Which orbitals need the T2′ condition

Example 1: Si₂²⁺ at 4.30 Å (singlet), in cc-pVDZ

Si₂²⁺, with its nuclei 4.30 Å apart along z. We keep 6 electrons in 26 localized RHF/cc-pVDZ orbitals, and freeze 20 core electrons. Filled in Hartree–Fock: 1 = s(Si1), 2 = σ(Si1–Si2), 3 = s(Si2). Empty: 4 = px(Si1), 5 = py(Si1), 6 = σ*(Si1–Si2), 7 = px(Si2), 8 = py(Si2). Outer (empty, and beyond the valence shells): 9–17 = s, px, py, pz, dxy, dyz, dz², dxz, dx²−y² on Si1; 18–26 = s, px, py, pz, dxy, dyz, dz², dxz, dx²−y² on Si2.

H is the Hamiltonian in these orbitals, defined by its integrals rounded to doubles, and E₀ is its lowest singlet energy, in this finite basis and not the continuum. Energies are in millihartree, measured from the Hartree–Fock energy, rounded to −576.94169 hartree. Hartree–Fock means the solution that our iterations reach, which need not be the lowest. Bounds are proved, rounding errors included, and other numbers are only computed. The bounds are rounded outwards, and the windows between them come from the printed numbers, as do percentages. A solve can stop short of its optimum, usually by under 0.1 millihartree, so two solves of the same program can differ slightly.

A lower bound L comes from a semidefinite program that writes H − L as a sum of squares, plus terms that vanish at this electron number and spin. The P, Q and G conditions supply the squares O†O in which O is a sum of terms a_p a_q (P), of terms a†_p a†_q (Q), or of terms a†_p a_q and a constant (G). The T2′ condition supplies (C + u)†(C + u) + (C + v)(C + v)†, whose three-body parts cancel. Here C is a sum of cubic terms a†_p a_q a_r, and u and v are sums of single annihilators. We use the doublet part of T2′, in which C has spin ½ and is a sum of terms E_pq a_r, where E_pq = a†_p↑ a_q↑ + a†_p↓ a_q↓. The dual program minimizes the energy over one- and two-electron density matrices that give the vanishing terms a zero mean and no allowed square a negative one. No real state need have these relaxed density matrices. A square's mean is a quadratic form in its coefficients, so each condition says that this form's matrix has no negative eigenvalue. To write it, we normal-order the terms with respect to Hartree–Fock, and count distinct products of spin-orbital operators as orthonormal.

An upper bound comes from a trial state, for which we try two or more choices of orbitals and starting point, suggested by a rough solve with T2′, and keep the most promising. Apart from the bound, we compute the state's second-order perturbation correction, from a random sample of its terms if there are too many to sum.

A selected-CI trial state of about 100,000 determinants in atom-centred orbitals gives E₀ ≤ −197.3, and second-order perturbation theory would lower its energy by less than 0.01. P, Q and G give E₀ ≥ −221.2, so the window between the bounds is 23.9 wide.

The whole T2′ matrix has rows for 26³ = 17576 index triples pqr. It gives E₀ ≥ −198.3, a window of 1.0. To see which orbitals it needs, we now allow only the triples with at least two indices in a set A, and let u and v range over all orbitals. Each round tries adding each group of orbitals to A, and keeps the change that gains most. Where two tries are the same up to symmetry, we may solve just one. We stop once we have 94% of the whole matrix's gain or 70% of its triples, or when only one group is left. A group's change in occupation is the sum of |occupation − Hartree–Fock occupation| over its orbitals.
group | orbitals | change in occupation in the trial state | in the relaxed density matrices of P, Q and G
s(Si1) | 1 | 0.103 | 0.115
σ(Si1–Si2) | 2, 6 | 1.343 | 1.532
s(Si2) | 3 | 0.103 | 0.115
empty(Si1) | 4, 5 | 0.074 | 0.352
empty(Si2) | 7, 8 | 0.074 | 0.352
outer s(Si1) | 9 | 0.004 | 0.005
outer p(Si1) | 10–12 | 0.016 | 0.017
outer d(Si1) | 13–17 | 0.031 | 0.040
outer s(Si2) | 18 | 0.004 | 0.005
outer p(Si2) | 19–21 | 0.016 | 0.017
outer d(Si2) | 22–26 | 0.031 | 0.040

Before trying a change, we find the lowest and the fifth-lowest eigenvalue of the enlarged T2′ matrix at the present relaxed density matrices, in thousandths. A negative eigenvalue is a violation, and any above −0.05 is shown as 0.

We start with σ(Si1–Si2), where the trial state changes the occupations most. That allows 2³ + 3·2²·24 = 296 triples and gives E₀ ≥ −221.2, a window of 23.9.

Round 1, with A = {2, 6}.
change | new triples | lowest eigenvalue | fifth
s(Si1) | 352 | −19.3 | −1.9
s(Si2) | 352 | −19.3 | −1.9
empty(Si1) | 824 | −15.9 | −1.0
empty(Si2) | 824 | −15.9 | −1.0
outer s(Si1) | 352 | −0.2 | 0
outer p(Si1) | 1404 | −0.6 | 0
outer d(Si1) | 2840 | −2.2 | −0.9
outer s(Si2) | 352 | −0.2 | 0
outer p(Si2) | 1404 | −0.6 | 0
outer d(Si2) | 2840 | −2.2 | −0.9
Gains (here and below, from the unrounded bounds), largest first: empty(Si1) 2.7, empty(Si2) 2.7, s(Si1) 1.3, s(Si2) 1.3, outer d(Si1) 0.83, outer d(Si2) 0.83, outer p(Si1) 0.02, outer p(Si2) 0.02, outer s(Si1) 0.00, outer s(Si2) 0.00.
We add empty(Si1), which allows 4³ + 3·4²·22 = 1120 triples and gives E₀ ≥ −218.5, a window of 21.2.

Round 2, with A = {2, 4–6}.
change | new triples | lowest eigenvalue | fifth
s(Si1) | 580 | −11.4 | −1.7
s(Si2) | 580 | −22.6 | −2.0
empty(Si2) | 1256 | −19.6 | −2.5
outer s(Si1) | 580 | −1.8 | −0.2
outer p(Si1) | 2016 | −10.4 | −0.6
outer d(Si1) | 3740 | −5.7 | −1.2
outer s(Si2) | 580 | −0.8 | 0
outer p(Si2) | 2016 | −1.3 | −0.1
outer d(Si2) | 3740 | −3.0 | −1.0
Gains, largest first: s(Si1) 5.3, empty(Si2) 3.6, outer p(Si1) 3.5, outer d(Si1) 3.1, s(Si2) 1.9, outer d(Si2) 1.3, outer s(Si1) 0.48, outer p(Si2) 0.27, outer s(Si2) 0.12.
We add s(Si1), which allows 5³ + 3·5²·21 = 1700 triples and gives E₀ ≥ −213.2, a window of 15.9.

Round 3, with A = {1, 2, 4–6}.
change | new triples | lowest eigenvalue | fifth
s(Si2) | 676 | −18.2 | −2.3
empty(Si2) | 1436 | −19.4 | −2.8
outer s(Si1) | 676 | −1.7 | −0.3
outer p(Si1) | 2268 | −2.6 | −0.4
outer d(Si1) | 4100 | −3.3 | −0.4
outer s(Si2) | 676 | −0.5 | 0
outer p(Si2) | 2268 | −1.0 | −0.2
outer d(Si2) | 4100 | −3.8 | −1.0
Gains, largest first: empty(Si2) 4.5, s(Si2) 2.3, outer d(Si1) 1.7, outer d(Si2) 1.6, outer p(Si1) 1.4, outer s(Si1) 0.79, outer p(Si2) 0.41, outer s(Si2) 0.10.
We add empty(Si2), which allows 7³ + 3·7²·19 = 3136 triples and gives E₀ ≥ −208.7, a window of 11.4.

Round 4, with A = {1, 2, 4–8}.
change | new triples | lowest eigenvalue | fifth
s(Si2) | 832 | −9.3 | −1.3
outer s(Si1) | 832 | −1.7 | −0.3
outer p(Si1) | 2664 | −2.5 | −0.4
outer d(Si1) | 4640 | −3.3 | −0.4
outer s(Si2) | 832 | −1.4 | −0.2
outer p(Si2) | 2664 | −9.2 | −0.7
outer d(Si2) | 4640 | −4.5 | −1.0
Gains, largest first: s(Si2) 5.0, outer p(Si2) 3.5, outer d(Si2) 3.0, outer d(Si1) 2.1, outer p(Si1) 1.6, outer s(Si1) 0.91, outer s(Si2) 0.55.
We add s(Si2), which allows 8³ + 3·8²·18 = 3968 triples and gives E₀ ≥ −203.8, a window of 6.5.

Round 5, with A = {1–8}.
change | new triples | lowest eigenvalue | fifth
outer s(Si1) | 892 | −1.4 | −0.3
outer p(Si1) | 2808 | −2.2 | −0.3
outer d(Si1) | 4820 | −2.8 | −0.4
outer s(Si2) | 892 | −1.4 | −0.3
outer p(Si2) | 2808 | −2.2 | −0.3
outer d(Si2) | 4820 | −2.8 | −0.4
Gains, largest first: outer d(Si1) 1.8, outer d(Si2) 1.8, outer p(Si1) 1.3, outer p(Si2) 1.3, outer s(Si1) 0.77, outer s(Si2) 0.77.
We add outer d(Si1), which allows 13³ + 3·13²·13 = 8788 triples and gives E₀ ≥ −201.9, a window of 4.6.

Round 6, with A = {1–8, 13–17}.
change | new triples | lowest eigenvalue | fifth
outer s(Si1) | 1012 | −1.7 | −0.3
outer p(Si1) | 2988 | −1.7 | −0.3
outer s(Si2) | 1012 | −1.0 | −0.2
outer p(Si2) | 2988 | −1.6 | −0.3
outer d(Si2) | 4820 | −2.1 | −0.4
Gains, largest first: outer d(Si2) 1.6, outer p(Si1) 1.2, outer p(Si2) 1.1, outer s(Si1) 1.0, outer s(Si2) 0.64.
We add outer d(Si2), which allows 18³ + 3·18²·8 = 13608 triples and gives E₀ ≥ −200.3, a window of 3.0.

So 77% of the triples gain 20.9 of the possible 22.9, or 91%.

Example 2: difluorosilylene with its Si–F3 bond stretched to 1.85 Å, in 6-311G

The definitions and methods carry over from above, with every symbol now referring to this example.

Difluorosilylene (F₂Si, SMILES F[Si]F, with its heavy atoms numbered from the left), with its Si–F3 bond stretched from 1.62 to 1.85 Å. Its nuclei are fixed at these points, in Å:
F1 0.62 −1.136 0
Si −0.659 −0.148 0
F3 0.405 1.366 0
We keep 18 electrons in 40 localized RHF/6-311G orbitals, and freeze 14 core electrons. Filled in Hartree–Fock: 1 = sp(F1), 2 = p(F1), 3 = pz(F1), 4 = σ(F1–Si), 5 = s(Si), 6 = σ(Si–F3), 7 = sp(F3), 8 = p(F3), 9 = pz(F3). Empty: 10 = pz(Si), 11 = p(Si), 12 = σ*(F1–Si). Outer (empty, and beyond the valence shells): 13–20 = s, s′, px, py, pz, px′, py′, pz′ on F1; 21–32 = s, s′, s′′, px, py, pz, px′, py′, pz′, px′′, py′′, pz′′ on Si; 33–40 = s, s′, px, py, pz, px′, py′, pz′ on F3.

Energies are in millihartree, measured from the Hartree–Fock energy, rounded to −487.86707 hartree.

A selected-CI trial state of about 1 million determinants in localized orbitals gives E₀ ≤ −333.0, and second-order perturbation theory would lower its energy by 4.1. P, Q and G give E₀ ≥ −403.6, so the window between the bounds is 70.6 wide.

The whole T2′ matrix has rows for 40³ = 64000 index triples pqr. It gives E₀ ≥ −343.5, a window of 10.5. To see which orbitals it needs, we now allow only the triples with at least one index in a set A, and let u and v range over all orbitals.
group | orbitals | change in occupation in the trial state | in the relaxed density matrices of P, Q and G
filled(F1) | 1–3 | 0.061 | 0.101
σ(F1–Si) | 4, 12 | 0.046 | 0.076
s(Si) | 5 | 0.059 | 0.090
σ(Si–F3) | 6 | 0.028 | 0.042
filled(F3) | 7–9 | 0.062 | 0.111
empty(Si) | 10, 11 | 0.092 | 0.170
outer s(F1) | 13, 14 | 0.008 | 0.011
outer p(F1) | 15–20 | 0.039 | 0.047
outer s(Si) | 21–23 | 0.004 | 0.011
outer p(Si) | 24–32 | 0.009 | 0.020
outer s(F3) | 33, 34 | 0.008 | 0.012
outer p(F3) | 35–40 | 0.042 | 0.051

We also find the excess pair energy: how much lower the relaxed density matrices put the mean of H's double excitations ij → ab, from occupied to empty orbitals, than the trial state does. It counts the excitations whose four indices would contain an allowed triple for the first time. We leave it out where it is negligible for every change, and altogether if the relaxed one-electron density matrix, with either none or all of the triples, is far from the trial state's.

Round 1, with A empty.
change | new triples | lowest eigenvalue | fifth | excess pair energy
filled(F1) | 13347 | −11.6 | −7.3 | 29.0
σ(F1–Si) | 9128 | −9.6 | −5.4 | 22.2
s(Si) | 4681 | −27.9 | −8.1 | 13.0
σ(Si–F3) | 4681 | −4.9 | −3.0 | 13.5
filled(F3) | 13347 | −10.0 | −6.5 | 28.0
empty(Si) | 9128 | −15.8 | −9.0 | 24.0
outer s(F1) | 9128 | −1.3 | −1.0 | 8.7
outer p(F1) | 24696 | −5.2 | −3.0 | 20.7
outer s(Si) | 13347 | −0.8 | −0.4 | 5.4
outer p(Si) | 34209 | −1.4 | −0.9 | 8.8
outer s(F3) | 9128 | −1.8 | −1.3 | 9.7
outer p(F3) | 24696 | −5.4 | −3.4 | 21.4
Gains (here and below, from the unrounded bounds), largest first: filled(F1) 14.5, filled(F3) 14.3, outer p(F3) 10.9, outer p(F1) 10.6, empty(Si) 7.1, σ(F1–Si) 6.8, s(Si) 5.8, outer p(Si) 1.9, σ(Si–F3) 1.6, outer s(F3) 0.87, outer s(F1) 0.62, outer s(Si) 0.00.
We add filled(F1), which allows 40³ − 37³ = 13347 triples and gives E₀ ≥ −389.0, a window of 56.0.

Round 2, with A = {1–3}.
change | new triples | lowest eigenvalue | fifth | excess pair energy
σ(F1–Si) | 7778 | −10.9 | −5.6 | 12.4
s(Si) | 3997 | −25.8 | −7.7 | 9.9
σ(Si–F3) | 3997 | −6.2 | −3.5 | 12.6
filled(F3) | 11349 | −10.4 | −6.7 | 26.5
empty(Si) | 7778 | −14.1 | −9.0 | 14.1
outer s(F1) | 7778 | −1.6 | −1.0 | 1.3
outer p(F1) | 20862 | −3.2 | −2.7 | 3.9
outer s(Si) | 11349 | −1.4 | −0.9 | 3.0
outer p(Si) | 28701 | −2.7 | −1.4 | 5.4
outer s(F3) | 7778 | −2.3 | −1.6 | 9.2
outer p(F3) | 20862 | −5.8 | −3.7 | 20.7
Gains, largest first: filled(F3) 17.2, outer p(F3) 12.8, σ(F1–Si) 12.6, empty(Si) 11.1, s(Si) 9.6, outer p(F1) 7.7, outer p(Si) 5.0, σ(Si–F3) 4.0, outer s(F1) 2.9, outer s(Si) 1.8, outer s(F3) 1.7.
We add filled(F3), which allows 40³ − 34³ = 24696 triples and gives E₀ ≥ −371.8, a window of 38.8.

Round 3, with A = {1–3, 7–9}.
change | new triples | lowest eigenvalue | fifth | excess pair energy
σ(F1–Si) | 6536 | −7.3 | −4.6 | 8.5
s(Si) | 3367 | −17.1 | −5.8 | 7.6
σ(Si–F3) | 3367 | −8.9 | −3.4 | 6.3
empty(Si) | 6536 | −9.7 | −6.9 | 6.4
outer s(F1) | 6536 | −1.1 | −0.7 | 1.0
outer p(F1) | 17352 | −2.6 | −1.6 | 3.2
outer s(Si) | 9513 | −1.0 | −0.7 | 1.7
outer p(Si) | 23679 | −2.2 | −1.1 | 3.3
outer s(F3) | 6536 | −1.6 | −0.8 | 0.9
outer p(F3) | 17352 | −2.6 | −1.9 | 2.6
Gains, largest first: σ(F1–Si) 13.4, empty(Si) 11.6, s(Si) 10.1, σ(Si–F3) 10.0, outer p(F3) 7.1, outer p(F1) 7.0, outer p(Si) 5.6, outer s(F3) 2.8, outer s(F1) 2.7, outer s(Si) 2.0.
We add σ(F1–Si), which allows 40³ − 32³ = 31232 triples and gives E₀ ≥ −358.5, a window of 25.5.

Round 4, with A = {1–4, 7–9, 12}.
change | new triples | lowest eigenvalue | fifth | excess pair energy
s(Si) | 2977 | −11.5 | −3.4 | 4.7
σ(Si–F3) | 2977 | −6.2 | −2.5 | 4.7
empty(Si) | 5768 | −7.4 | −4.0 | 4.7
outer s(F1) | 5768 | −0.3 | −0.3 | 0.3
outer p(F1) | 15192 | −0.9 | −0.5 | 0.2
outer s(Si) | 8379 | −0.7 | −0.5 | 1.1
outer p(Si) | 20601 | −1.4 | −0.7 | 1.7
outer s(F3) | 5768 | −1.0 | −0.6 | 0.9
outer p(F3) | 15192 | −2.1 | −1.5 | 2.3
Gains, largest first: empty(Si) 8.1, σ(Si–F3) 7.7, s(Si) 6.8, outer p(F3) 5.6, outer p(Si) 3.3, outer p(F1) 2.1, outer s(F3) 2.1, outer s(Si) 1.3, outer s(F1) 0.76.
We add empty(Si), which allows 40³ − 30³ = 37000 triples and gives E₀ ≥ −350.4, a window of 17.4.

Round 5, with A = {1–4, 7–12}.
change | new triples | lowest eigenvalue | fifth | excess pair energy
s(Si) | 2611 | −3.1 | −0.6 | 1.9
σ(Si–F3) | 2611 | −1.7 | −0.6 | 2.7
outer s(F1) | 5048 | −0.4 | −0.2 | 0.2
outer p(F1) | 13176 | −0.7 | −0.3 | 0.2
outer s(Si) | 7317 | −1.1 | −0.2 | 1.1
outer p(Si) | 17739 | −1.5 | −0.4 | 1.4
outer s(F3) | 5048 | −0.6 | −0.3 | 0.8
outer p(F3) | 13176 | −1.3 | −0.5 | 1.9
Gains, largest first: σ(Si–F3) 4.3, outer p(F3) 3.6, s(Si) 2.5, outer p(Si) 1.9, outer s(F3) 1.4, outer p(F1) 1.1, outer s(Si) 1.0, outer s(F1) 0.40.
We add σ(Si–F3), which allows 40³ − 29³ = 39611 triples and gives E₀ ≥ −346.1, a window of 13.1.

So 62% of the triples gain 57.5 of the possible 60.1, or 96%.

Example 3: MgSi at 2.45 Å (singlet), in 6-31G*

The definitions and methods carry over from above, with every symbol now referring to this example.

MgSi, with its nuclei 2.45 Å apart along z. We keep 6 electrons in 26 localized RHF/6-31G* orbitals, and freeze 20 core electrons. Filled in Hartree–Fock: 1 = σ(Mg–Si), 2 = πx(Mg–Si), 3 = s(Si). Empty: 4 = py(Mg), 5 = pz(Mg), 6 = σ*(Mg–Si), 7 = πx*(Mg–Si), 8 = py(Si). Outer (empty, and beyond the valence shells): 9–17 = s, px, py, pz, dxy, dyz, dz², dxz, dx²−y² on Mg; 18–26 = s, px, py, pz, dxy, dyz, dz², dxz, dx²−y² on Si.

Energies are in millihartree, measured from the Hartree–Fock energy, rounded to −488.37614 hartree.

A selected-CI trial state of about 890,000 determinants in natural orbitals gives E₀ ≤ −139.3, and second-order perturbation theory would lower its energy by less than 0.01. P, Q and G give E₀ ≥ −175.8, so the window between the bounds is 36.5 wide.

The whole T2′ matrix has rows for 26³ = 17576 index triples pqr. It gives E₀ ≥ −143.3, a window of 4.0. To see which orbitals it needs, we now allow only the triples with at least one index in a set A, and let u and v range over all orbitals. Each round tries adding each group of orbitals to A, and keeps the change that gains most per new triple.
group | orbitals | change in occupation in the trial state | in the relaxed density matrices of P, Q and G
σ(Mg–Si) | 1, 6 | 0.291 | 0.415
πx(Mg–Si) | 2, 7 | 1.083 | 1.162
s(Si) | 3 | 0.097 | 0.116
empty(Mg) | 4, 5 | 0.301 | 0.343
py(Si) | 8 | 0.762 | 0.717
outer s | 9, 18 | 0.008 | 0.010
outer p | 10–12, 19–21 | 0.026 | 0.031
outer d | 13–17, 22–26 | 0.056 | 0.076

We also find the excess pair energy: how much lower the relaxed density matrices put the mean of H's double excitations ij → ab, from occupied to empty orbitals, than the trial state does. It counts the excitations whose four indices would contain an allowed triple for the first time. We leave it out where it is negligible for every change, and altogether if the relaxed one-electron density matrix, with either none or all of the triples, is far from the trial state's.

Round 1, with A empty.
change | new triples | lowest eigenvalue | fifth | excess pair energy
σ(Mg–Si) | 3752 | −47.2 | −12.1 | 8.0
πx(Mg–Si) | 3752 | −19.5 | −7.3 | 10.8
s(Si) | 1951 | −32.0 | −9.5 | 13.1
empty(Mg) | 3752 | −8.5 | −2.5 | 2.6
py(Si) | 1951 | −8.5 | −1.1 | 9.0
outer s | 3752 | −0.8 | −0.3 | 0.4
outer p | 9576 | −1.4 | −0.8 | 1.2
outer d | 13480 | −3.5 | −3.0 | 13.7
Gains (here and below, from the unrounded bounds), largest first: outer d 8.3, σ(Mg–Si) 6.3, s(Si) 4.4, πx(Mg–Si) 3.2, outer p 1.2, empty(Mg) 1.1, py(Si) 1.1, outer s 0.00.
We add s(Si), which allows 26³ − 25³ = 1951 triples and gives E₀ ≥ −171.5, a window of 32.2.

Round 2, with A = {3}.
change | new triples | lowest eigenvalue | fifth | excess pair energy
σ(Mg–Si) | 3458 | −44.4 | −9.0 | 6.0
πx(Mg–Si) | 3458 | −17.2 | −7.1 | 7.4
empty(Mg) | 3458 | −16.1 | −5.1 | 2.3
py(Si) | 1801 | −14.3 | −3.9 | 3.1
outer s | 3458 | −2.4 | −1.1 | 0.2
outer p | 8766 | −5.1 | −2.1 | 1.0
outer d | 12250 | −20.1 | −4.7 | 4.9
Gains, largest first: outer d 15.0, σ(Mg–Si) 12.9, πx(Mg–Si) 8.9, empty(Mg) 8.1, py(Si) 6.8, outer p 5.6, outer s 1.7.
We add py(Si), which allows 26³ − 24³ = 3752 triples and gives E₀ ≥ −164.7, a window of 25.4.

Round 3, with A = {3, 8}.
change | new triples | lowest eigenvalue | fifth | excess pair energy
σ(Mg–Si) | 3176 | −45.5 | −14.2 | 7.6
πx(Mg–Si) | 3176 | −23.2 | −8.4 | 7.9
empty(Mg) | 3176 | −10.0 | −4.6 | 2.0
outer s | 3176 | −2.5 | −0.9 | 0.5
outer p | 7992 | −5.3 | −2.0 | 1.8
outer d | 11080 | −11.6 | −4.1 | 6.4
Gains, largest first: σ(Mg–Si) 15.1, outer d 11.4, πx(Mg–Si) 11.0, empty(Mg) 5.7, outer p 5.6, outer s 1.8.
We add σ(Mg–Si), which allows 26³ − 22³ = 6928 triples and gives E₀ ≥ −149.7, a window of 10.4.

Round 4, with A = {1, 3, 6, 8}.
change | new triples | lowest eigenvalue | fifth | excess pair energy
πx(Mg–Si) | 2648 | −9.9 | −2.0 | 6.9
empty(Mg) | 2648 | −2.2 | −0.8 | 0.3
outer s | 2648 | −1.5 | −0.4 | 0.4
outer p | 6552 | −1.9 | −1.0 | 1.4
outer d | 8920 | −3.3 | −1.7 | 3.6
Gains, largest first: πx(Mg–Si) 5.0, outer d 4.3, outer p 2.7, empty(Mg) 1.9, outer s 0.89.
We add πx(Mg–Si), which allows 26³ − 20³ = 9576 triples and gives E₀ ≥ −144.7, a window of 5.4.

So 54% of the triples gain 31.1 of the possible 32.5, or 96%.